Bounds on the lowest ²E′ and ⁴A₂′ levels of Li₃⁶⁺ (equilateral triangle, R = 0.8 bohr)

Three electrons move in the continuum around fixed nuclei: Li(1), Li(2) and Li(3) form an equilateral triangle of side R, where R = 0.8. In atomic units Ĥ = h₁ + h₂ + h₃ + 1/r₁₂ + 1/r₁₃ + 1/r₂₃, with h = −∇²/2 − 3/r_Li(1) − 3/r_Li(2) − 3/r_Li(3). Energies omit the nuclear repulsion, 3·9/0.8 = 33.75. The point group is D3h, with Li(1) at (0.46, 0, 0), Li(2) at (−0.23, 0.40, 0) and Li(3) at (−0.23, −0.40, 0). In each of the sectors ²E′ (transforming like x) and ⁴A₂′ (transforming like y(3x² − y²)), the levels are E₀ ≤ E₁ ≤ …, with each multiplet counted once. Enclose E₀.

Bounds are rounded outwards (lower ones and ρ down, upper ones up). Percentage gaps come from the printed numbers.

The simplest bound unites the centres. With the hydrogen-like g_A = −∇²/2 − 9/r_A, h = (1/3)g_Li(1) + (1/3)g_Li(2) + (1/3)g_Li(3), so dropping the repulsion and filling each g's shells gives at least −91.125 for doublets (1s² 2s) and −60.75 for quartets (1s 2s 2p). The states of h below −2.01 are counted by the eigenvalues above 1 of its Birman–Schwinger kernel. Expanding that in 1950 Sturmians, with a bound on the rest, shows that eigenvalue number 30 is at most 0.955, so there are only 29: 6×a₁′ + 6×e′ + 4×a₂″ + 3×e″ + a₂′. Gaussian orbitals |i⟩ approximate those, and 2×a₁′ + 2×e′ + e″ + a₂″ more allow for correlation. Bounds on their residuals prove h ≥ Σ eᵢ|i⟩⟨i| − 2.01(1 − P), where P projects on all 38. These are the main ones used below, with their radius about the centre of charge and their e:

orbital | √⟨r²⟩ | e
1a₁′ | 0.544 | −13.782
1e′ | 0.705 | −9.727
1a₂″ | 0.906 | −6.893
2a₁′ | 1.29 | −5.552
2e′ | 1.2 | −4.884
1e″ | 1.4 | −4.223
3e′ | 1.6 | −4.095
4e′ | 2.4 | −2.667

Without repulsion a configuration has its bare energy, the sum of its e. Bazley's projection restores part of the repulsion: by Cauchy–Schwarz, 1/r₁₂ is at least the operator that is (Q r₁₂ Q)⁻¹ on a set Q of orbital pairs and 0 elsewhere. One use of it is to split Ĥ into pairs, as half the sum of hᵢ + hⱼ + 2/rᵢⱼ. Each term is then above −21.234 (³E′) as a triplet and −24.337 (¹A₁′) as a singlet. That gives (3/4)(−21.234 − 24.337) ≥ −34.179 for doublets, which have on average 3/2 pairs of each kind, and (3/2)(−21.234) ≥ −31.851 for quartets, whose three pairs are all triplets. With the three projected repulsions kept together, a state with an electron outside P is only known to lie above the other two electrons' bound plus that electron's −2.01. That is a ceiling on the bounds, at −25.899 − 2.01 = −27.909 for doublets and −22.356 − 2.01 = −24.366 for quartets. With all pairs in Q, the sectors with the lowest bounds are:

sector | lowest configuration | bare | configurations | E₀ ≥
²E′ | (1a₁′)² 1e′ | −13.782 − 13.782 − 9.727 = −37.291 | 3144 | −33.070
²A₂″ | (1a₁′)² 1a₂″ | −13.782 − 13.782 − 6.893 = −34.457 | 1617 | −30.625
²A₁′ | 1a₁′ (1e′)² | −13.782 − 9.727 − 9.727 = −33.236 | 1712 | −29.761
²A₂′ | 1a₁′ (1e′)² | −13.782 − 9.727 − 9.727 = −33.236 | 1425 | −28.994
²E″ | (1a₁′)² 1e″ | −13.782 − 13.782 − 4.223 = −31.787 | 2952 | −28.585
⁴A₂′ | 1a₁′ (1e′)² | −13.782 − 9.727 − 9.727 = −33.236 | 704 | −29.849
⁴E″ | 1a₁′ 1e′ 1a₂″ | −13.782 − 9.727 − 6.893 = −30.402 | 1394 | −27.200
⁴E′ | 1a₁′ 1e′ 2a₁′ | −13.782 − 9.727 − 5.552 = −29.061 | 1414 | −26.282
⁴A₁′ | 1a₁′ 1e′ 2e′ | −13.782 − 9.727 − 4.884 = −28.393 | 718 | −25.650
⁴A₁″ | 1a₁′ 1e′ 1e″ | −13.782 − 9.727 − 4.223 = −27.732 | 674 | −25.076

The next bare energies in ²E′ are 1a₁′ (1e′)² at −33.236, (1a₁′)² 2e′ at −32.448 and (1a₁′)² 3e′ at −31.659. The next bare energies in ⁴A₂′ are 1a₁′ 1e′ 2e′ at −28.393, 1a₁′ 1e′ 3e′ at −27.604 and 1a₁′ 1e′ 4e′ at −26.176. With Q limited to pairs of the lowest orbitals (45 s in all), the ceiling and the first two levels' bounds are:

orbitals | ²E′ ceiling | E₀ ≥ | E₁ ≥ | ⁴A₂′ ceiling | E₀ ≥ | E₁ ≥
3 | −28.076 | −33.469 | −30.951 | −24.472 | −30.133 | −27.347
4 | −28.068 | −33.461 | −30.943 | −24.472 | −30.133 | −27.347
5 | −28.031 | −33.400 | −30.906 | −24.451 | −30.096 | −27.326
8 | −28.027 | −33.364 | −30.113 | −24.440 | −30.065 | −26.526
13 | −28.014 | −33.315 | −29.651 | −24.427 | −30.016 | −25.699
18 | −28.003 | −33.291 | −29.626 | −24.420 | −29.998 | −25.659
29 | −27.998 | −33.274 | −29.608 | −24.415 | −29.984 | −25.651
34 | −27.948 | −33.180 | −29.524 | −24.391 | −29.917 | −25.604
38 | −27.909 | −33.070 | −29.415 | −24.366 | −29.849 | −25.567

For a normalized ψ of K symmetrized correlated Gaussians, λ = ⟨Ĥ⟩ is an upper bound and r = (Ĥ − λ)ψ is the residual. If λ < ρ ≤ E₁, then (Ĥ − E₀)(Ĥ − ρ) ≥ 0, which gives Temple's E₀ ≥ λ − ‖r‖²/(ρ − λ). Even with half its kinetic energy, h is certified to stay above −18.2. So with T the electrons' kinetic energy and any s > 0, Ĥ + c ≥ (T + s)/2 for c = 54.6 + s/2. Dividing the product by Ĥ + c discounts the residual's short wavelengths, and gives the weighted bound E₀ ≥ λ − μ(ρ + c)/(ρ − λ) for a certified μ ≥ 2⟨r|(T + s)⁻¹|r⟩. Both norms are rounded up far enough to cover the rounding of λ.

²E′ has ρ = −29.415, s = 10 and c = 59.6:

K | λ | ‖r‖² | μ | Temple's bound | weighted bound | seconds
2 | −32.289 | 79.1 | 0.938 | −59.9 | −42.141 | 0.4
4 | −32.589 | 57.0 | 0.445 | −50.6 | −36.821 | 0.9
8 | −32.778 | 38.0 | 0.214 | −44.1 | −34.699 | 2.3
16 | −32.863 | 27.9 | 0.0810 | −40.96 | −33.573 | 5.8
32 | −32.891 | 16.1 | 0.0270 | −37.53 | −33.126 | 20
64 | −32.9020 | 6.44 | 0.00721 | −34.75 | −32.9645 | 59
128 | −32.9043 | 4.88 | 0.00181 | −34.31 | −32.9200 | 250

In the last row ρ − λ = 3.4893, so the weighted bound subtracts 0.00181·30.185/3.4893 ≤ 0.0157.

⁴A₂′ has ρ = −25.567, s = 10 and c = 59.6:

K | λ | ‖r‖² | μ | Temple's bound | weighted bound | seconds
2 | −29.456 | 79.6 | 0.591 | −50.0 | −34.628 | 0.3
4 | −29.665 | 53.3 | 0.233 | −42.7 | −31.601 | 0.7
8 | −29.759 | 30.0 | 0.0628 | −36.92 | −30.269 | 1.8
16 | −29.782 | 16.9 | 0.0186 | −33.80 | −29.933 | 5.1
32 | −29.7897 | 7.56 | 0.00393 | −31.59 | −29.8214 | 17
64 | −29.79114 | 3.45 | 0.000828 | −30.608 | −29.79782 | 64
128 | −29.79142 | 1.94 | 0.000164 | −30.251 | −29.79275 | 250

In the last row ρ − λ = 4.22442, so the weighted bound subtracts 0.000164·34.033/4.22442 ≤ 0.00133.

Here are the lower bounds together. In brackets is each one's gap to the best upper bound, relative to the ionization energy (the ion's ground energy, from a separate trial function, less this level's upper bound: −25.816 + 32.904 = 7.088 for ²E′) and the mean electron repulsion (3.348 for ⁴A₂′).

method | ²E′ | ⁴A₂′
united centres | −91.125 (821%) | −60.75 (925%)
bare | −37.291 (62%) | −33.236 (103%)
pairs | −34.179 (18%) | −31.851 (62%)
Bazley, 38 orbitals | −33.070 (2.3%) | −29.849 (1.7%)
Temple | −34.31 (20%) | −30.251 (14%)
weighted | −32.9200 (0.22%) | −29.79275 (0.040%)
E₀ ∈ | [−32.9200, −32.9043] | [−29.79275, −29.79142]

⁴A₂′ − ²E′ is in [3.11155, 3.12858], and the first row whose bound on ⁴A₂′ proves that order is "pairs". Adding 33.75 for the centres puts ²E′ above 0.830, at least 14.330 above separated ground-state Li²⁺ + Li²⁺ + Li²⁺ (−9/2 − 9/2 − 9/2 = −13.5). Adding 33.75 for the centres puts ⁴A₂′ above 3.957, at least 17.457 above separated ground-state Li²⁺ + Li²⁺ + Li²⁺. The lowest doublet is ²E′, as the same methods give ²A₂″ ≥ −30.625, ²A₁′ ≥ −29.761, ²A₂′ ≥ −28.994 and at least −28.585 in every other sector. The lowest quartet is ⁴A₂′, as the same methods give ⁴E″ ≥ −27.200, ⁴E′ ≥ −26.282, ⁴A₁′ ≥ −25.650 and at least −25.076 in every other sector. The last trial functions have these means, which are not bounds (Σ runs over the electrons or their pairs, and equivalent centres are averaged):

state | kinetic energy | r₁₂ | Σ1/rᵢⱼ | Σ1/r_Li(1)
²E′ | 16.024 | 0.895 | 4.168 | 5.900
⁴A₂′ | 19.183 | 1.02 | 3.348 | 5.814